Weighted cluster bounds for the pair-hopping model on the tetragonal lattice of chains at n = 1/4

Spin-½ electrons move on an infinite three-dimensional lattice. The bond vectors, in the lattice basis, are of two types:
  α (chains): (1,0,0), with t = 1, W = 0.5
  β (between chains): (0,1,0), (0,0,1), with t = 0.7, W = 0.24
Each site has six bonds.

  H = Σ_bonds [−t T_ij − W P_ij],

with T_ij = Σ_σ (c†_iσ c_jσ + h.c.), n_i = n_i↑ + n_i↓ and P_ij = c†_i↑ c†_i↓ c_j↓ c_j↑ + h.c. There are n = 1/4 electrons per site, and e is the ground-state energy per site. How well do clusters of 2 to 8 sites bound e from below?

Bounds are rounded outwards (lower ones down, upper ones up), and levels are rounded down unless marked “about”; a tiny safety margin can shift even round values. Gaps and percentages come from the printed numbers.

Single bonds. Sharing each site's terms equally among its bonds writes H − μ Σ n_i, with μ = −6.8, as a sum of two-site operators h.
  α, 1 per cell: h = −T_12 − 0.5 P_12 + (17/15)(n_1 + n_2). Its covalent and even ionic singlets form [[34/15, −2], [−2, 53/30]]. With N = 0 to 4 electrons the lowest levels are 0, 2/15, 121/60 − 0.25√65 ≥ 0.0011, 2.4 and 68/15.
  β, 2 per cell: h = −0.7 T_12 − 0.24 P_12 + (17/15)(n_1 + n_2). Its covalent and even ionic singlets form [[34/15, −1.4], [−1.4, 152/75]]. The levels are 0, 13/30, 161/75 − 0.04√1234 ≥ 0.7415, 2.7 and 68/15.
A cell has ⟨Σ n_i⟩ = 0.25, so e ≥ 0 + 2 × (0) − 6.8 × 0.25 = −1.7000.

Upper bounds come from trial states. Uncorrelated sites, filled at random, have energy 0. A Hartree–Fock state with no appreciable local spins and about equal densities on all sites gives e ≤ −0.8246. Separate rods holding 2/3 of the bonds, in matrix-product states of bond dimension 50, give e ≤ −0.6939. A gap is the distance from a lower bound to −0.8246, relative to the energy 0.8246 gained over the uncorrelated sites.

Anderson's clusters. Averaging a ground state over the lattice's symmetries keeps its energy and gives equivalent terms equal means. So if a cluster operator h has the same total coefficient, for each type of term, as one cell of H − μ Σ n_i, then e − 0.25μ = ⟨h⟩, which is at least the lowest level λ of h over all sectors of particle number and Sᶻ. Each bound has its own best μ, and a cluster's means refer to a mixture of the lowest states of h with the right density. The table gives the lower bound on e when each total is shared equally, and when the shares are optimized. Sites are named by position, so 100 is the site at (1,0,0).
row | sites | shape | bonds | largest sector | equal weights | optimized | gap | seconds
(a) | 000 001 100 | path | 1α 1β | 9 | −1.3915 | −1.2904 | 56% | <0.1
(b) | 000 001 100 101 | 4-ring | 2α 2β | 36 | −1.2699 | −1.2699 | 54% | <0.1
(c) | 010 100 110 210 | star | 2α 1β | 36 | −1.6874 | −1.2704 | 54% | <0.1
(d) | 000 001 100 101 200 | 4-ring, one dangling site | 3α 2β | 100 | −1.3985 | −1.2572 | 52% | 0.2
(e) | 011 101 110 111 211 | star | 2α 2β | 100 | −1.6104 | −1.2566 | 52% | 0.1
(f) | 000 001 100 101 200 201 | two 4-rings | 4α 3β | 400 | −1.2856 | −1.2491 | 51% | 0.3
(g) | 011 101 110 111 112 211 | star | 2α 3β | 400 | −1.7017 | −1.2477 | 51% | 0.2
(h) | 000 001 010 011 100 101 110 | three 4-rings | 3α 6β | 1225 | −1.2869 | −1.2421 | 51% | 0.9
(i) | 011 101 110 111 112 121 211 | star | 2α 4β | 1225 | −1.8411 | −1.2413 | 51% | 0.7
(j) | 000 001 010 011 100 101 110 111 | six 4-rings | 4α 8β | 4900 | −1.2375 | −1.2375 | 50% | 2
(k) | 011 012 101 110 111 112 121 211 | 4-ring, four dangling sites | 3α 5β | 4900 | −1.6435 | −1.2365 | 50% | 8
With equal weights (c), (d), (e), (f), (g), (h), (i) and (k) each lose to some smaller cluster. At equal size, optimized (e) beats (d), (g) beats (f), (i) beats (h) and (k) beats (j) despite having fewer bonds.

Number the sites as listed, from 1. Row (a) has bonds α 13, β 12. Its optimized weights, at μ = −5.16, round to
  h = −T_13 − 1.4 T_12 − 0.5 P_13 − 0.48 P_12 + 2.63 n_1 + 1.46 n_2 + 1.07 n_3.
With 0, 1, 2, … electrons the lowest levels are about 0.000, 0.12, −0.001, 1.24, 2.43, 6.50, 10.32. The proved minimum gives e ≥ −0.0009 − 5.16 × 0.25 = −1.2909. A separate certificate, not shown, has less rounded coefficients, and its own minimum over all particle numbers gives −1.2904.

Row (f) has bonds α 13 24 35 46, β 12 34 56. Its optimized weights, at μ = −5, round to
  h = −(T_13 + T_24 + T_35 + T_46)/4 − 0.37(T_12 + T_56)/2 − 1.03 T_34 − 0.5(P_13 + P_24 + P_35 + P_46)/4 − 0.05(P_12 + P_56)/2 − 0.43 P_34 + 1.73(n_1 + n_2 + n_5 + n_6)/4 + 3.27(n_3 + n_4)/2.
The levels are about 0.000, 0.030, 0.001, 0.25, 0.48, 1.04, 1.58, 2.20, 2.81, 3.64, 4.33, 7.28, 10.00. The proved minimum gives e ≥ −0.0001 − 5 × 0.25 = −1.2501. A separate certificate with less rounded coefficients gives −1.2491.

Row (g) has bonds α 14 46, β 24 34 45. Its optimized weights, at μ = −4.99, round to
  h = −(T_14 + T_46)/2 − 1.4(T_24 + T_34 + T_45)/3 − 0.5(P_14 + P_46)/2 − 0.48(P_24 + P_34 + P_45)/3 + 1.03(n_1 + n_6)/2 + 1.4(n_2 + n_3 + n_5)/3 + 2.56 n_4.
The levels are about 0.000, 0.030, −0.0002, 0.47, 0.92, 1.40, 1.86, 2.36, 2.84, 3.36, 3.87, 6.96, 9.98. The proved minimum gives e ≥ −0.0002 − 4.99 × 0.25 = −1.2477.

Row (i) has bonds α 14 47, β 24 34 45 46. In its certificate, at μ = −4.96, h is the sum over rows of the coefficient times the average of the operators.
operators | equal share | mean at equal shares (uncertified) | optimized coefficient, rounded
n_i, total 4.96:
  n_1, n_7 | 2/7 | 0.23 | 1.03
  n_2, n_3, n_5, n_6 | 4/7 | 0.10 | 1.39
  n_4 | 1/7 | 0.88 | 2.54
The terms that leave no choice add −(T_14 + T_47)/2 − 1.4(T_24 + T_34 + T_45 + T_46)/4 − 0.5(P_14 + P_47)/2 − 0.48(P_24 + P_34 + P_45 + P_46)/4.
The levels are about 0.000, 0.022, −0.001, 0.35, 0.69, 1.04, 1.38, 1.73, 2.08, 2.52, 2.95, 3.47, 3.98, 6.98, 9.92. The proved minimum gives e ≥ −0.0015 − 4.96 × 0.25 = −1.2415. A separate certificate with less rounded coefficients gives −1.2413. Equal weights let ⟨n_4⟩ exceed ⟨n_2⟩ by 0.78, and the optimum brings both to about 0.25.

Reweighting (i) gains 0.5998, or 59% of its gap at equal weights.

The gap 0.4167 of (i) splits among the terms of H by the difference of their uncertified means:
term | coefficient per site | mean in the bound | in the best trial state | part of the gap
T_ij on α bonds | −1 | 0.4968 | 0.3790 | 0.118
T_ij on β bonds | −1.4 | 0.4972 | 0.3078 | 0.265
P_ij on α bonds | −0.5 | 0.0503 | 0.0180 | 0.016
P_ij on β bonds | −0.48 | 0.0483 | 0.0118 | 0.018

Result: −1.2365 ≤ e ≤ −0.8246, a gap of 50%. The lower bound comes from row (k), by a separate certificate that is not shown.